The scattering length of the finite-range potential r²(1 − r)³ in the s wave, bounded by its Born series

In the continuum in three dimensions, H = −∇² + g v(r) (ħ = 1, mass ½), with v(r) = r²(1 − r)³ for r < 1 and v = 0 beyond. At zero energy and ℓ = 0 the radial function R approaches 1 − a/r. How tightly do N Born terms confine a at g = −101 and g = 500, and what changes with ℓ = 1?

Bounds are rounded outwards (lower ones down, upper ones up), as is the limit on the eigenvalues x, but coefficients in formulas go to the nearest. Percentages, except shares of μ, come from the printed numbers.

Expand R = Σ(−g)ⁿfₙ from the free solution f₀ = 1. Later orders are bounded and solve −fₙ₊₁″ − 2fₙ₊₁′/r = v fₙ with fₙ₊₁′(1) = −fₙ₊₁(1). Then a = m₀g − m₁g² + m₂g³ − …, with mₙ = fₙ₊₁(1).

v f₀ = r² − 3r³ + 3r⁴ − r⁵
f₁ = 1/140 − r⁴/20 + r⁵/10 − r⁶/14 + r⁷/56
m₀ = 1/280 ≈ 0.003571429
v f₁ = r²/140 − 3r³/140 + 3r⁴/140 − r⁵/140 − r⁶/20 + r⁷/4 − 73r⁸/140 + 163r⁹/280 − 103r¹⁰/280 + r¹¹/8 − r¹²/56
f₂ = 68/1576575 − r⁴/2800 + r⁵/1400 − r⁶/1960 + r⁷/7840 + r⁸/1440 − r⁹/360 + 73r¹⁰/15400 − 163r¹¹/36960 + 103r¹²/43680 − r¹³/1456 + r¹⁴/11760
m₁ = 521/25225200 ≈ 0.00002065395
m₂ ≈ 1.216751×10⁻⁷, m₃ ≈ 7.179174×10⁻¹⁰, m₄ ≈ 4.236543×10⁻¹², m₅ ≈ 2.500088×10⁻¹⁴

These are moments of a positive measure μ on the eigenvalues x of the Birman–Schwinger kernel K = √v (−∇²)⁻¹ √v, and a = ∫ g dμ/(1 + gx). Here Tr K = 1/140 ≈ 0.0071429, which exceeds each x, so 0 < x < 1/140. For g > −140, Jensen's inequality for dμ shows that (g/280)/(1 + 521g/90090) is below a for repulsion and above it for attraction. For x dμ it gives a ≤ g/280 − (521g²/25225200)/(1 + 0.00589113g). For (1 − 140x)dμ, whose mean is (m₁ − 140m₂)/(m₀ − 140m₁) ≈ 0.00532368, it gives a ≥ 0.00266948g/(1 + 0.00532368g) + 0.000901952g/(1 + g/140). With m₀m₂ − m₁² ≈ 7.9682×10⁻¹², m₀m₃ − m₁m₂ ≈ 5.0920×10⁻¹⁴ and m₁m₃ − m₂² ≈ 2.3006×10⁻¹⁷, the two-point Gauss rule sharpens the first formula to (g/280 + 2.16886×10⁻⁶ g²)/(1 + 0.00639039g + 2.88726×10⁻⁶ g²). Decimals are shown rounded, while these formulas, the Born sums and the bounds use unrounded ones. The tables use such rules for N moments, fixing nodes at the ends of the range as needed (Radau, Lobatto), and gaps are relative to a as found by direct integration.

At g = −101 the sector has no bound state, since 101 < 140:
N | Born sum | lower | upper | gap
1 | −0.3607 | −1.295 | −0.360 | 106%
2 | −0.5714 | −1.118 | −0.867 | 28%
3 | −0.6968 | −0.911 | −0.88094 | 3.4%
4 | −0.7715 | −0.8835 | −0.8816892 | 0.21%
5 | −0.8160 | −0.881711 | −0.881695083 | 0.0018%
Direct integration (uncertified) gives −0.881695182, so the four-term sum misses by 12% and the Gauss rule by 0.00068%.

At g = 500 the series diverges, its radius being below m₀/m₁ ≈ 172.9:
N | Born sum | lower | upper | gap
1 | 1.786 | 0.390 | 1.79 | 296%
2 | −3.378 | 0.458 | 0.657 | 42%
3 | 11.83 | 0.463 | 0.4771 | 3.0%
4 | −33.04 | 0.473444 | 0.4761 | 0.56%
5 | 99.35 | 0.473467 | 0.4735468 | 0.017%
6 | −291.3 | 0.47353928 | 0.4735450 | 0.0012%
Direct integration (uncertified) gives 0.47353943, so the upper bound has 96% of the slack at N = 4. The hard sphere's a ≤ 1 beats the upper bound up to N = 1.

With ℓ = 1, R approaches r − a/r², R/r = Σ(−g)ⁿfₙ, f₀ = 1 and −fₙ₊₁″ − 4fₙ₊₁′/r = v fₙ with fₙ₊₁′(1) = −3fₙ₊₁(1):
v f₀ = r² − 3r³ + 3r⁴ − r⁵
f₁ = 1/420 − r⁴/28 + 3r⁵/40 − r⁶/18 + r⁷/70
m₀ = 1/2520 ≈ 0.0003968254
v f₁ = r²/420 − r³/140 + r⁴/140 − r⁵/420 − r⁶/28 + 51r⁷/280 − 977r⁸/2520 + 53r⁹/120 − 239r¹⁰/840 + 31r¹¹/315 − r¹²/70
f₂ = 151/37837800 − r⁴/11760 + r⁵/5600 − r⁶/7560 + r⁷/29400 + r⁸/2464 − 17r⁹/10080 + 977r¹⁰/327600 − 53r¹¹/18480 + 239r¹²/151200 − 31r¹³/65520 + r¹⁴/16660
m₁ = 163/321621300 ≈ 5.068072×10⁻⁷
m₂ ≈ 7.213515×10⁻¹⁰, m₃ ≈ 1.048209×10⁻¹²
Now Tr K = 1/420 ≈ 0.0023810 and Tr K² = 1/432432 ≈ 2.3125×10⁻⁶, so 0 < x < 1/657. For g > −657, 0.0000964990g/(1 + 0.000514922g) + 0.000300326g/(1 + g/657) ≤ a ≤ g/2520 − (163g²/321621300)/(1 + 0.00142333g). At g = −101 that is −0.0461242 ≤ a ≤ −0.0461172, around the integrated −0.046120461, a gap of 0.015% instead of 3.4%. The Gauss rule (g/2520 + 1.73126×10⁻⁷ g²)/(1 + 0.00171343g + 3.70511×10⁻⁷ g²) gives a ≤ −0.046120437. Numerically, the largest x is 1/683.9 instead of 1/169.5, and its share of μ 84% instead of 98%.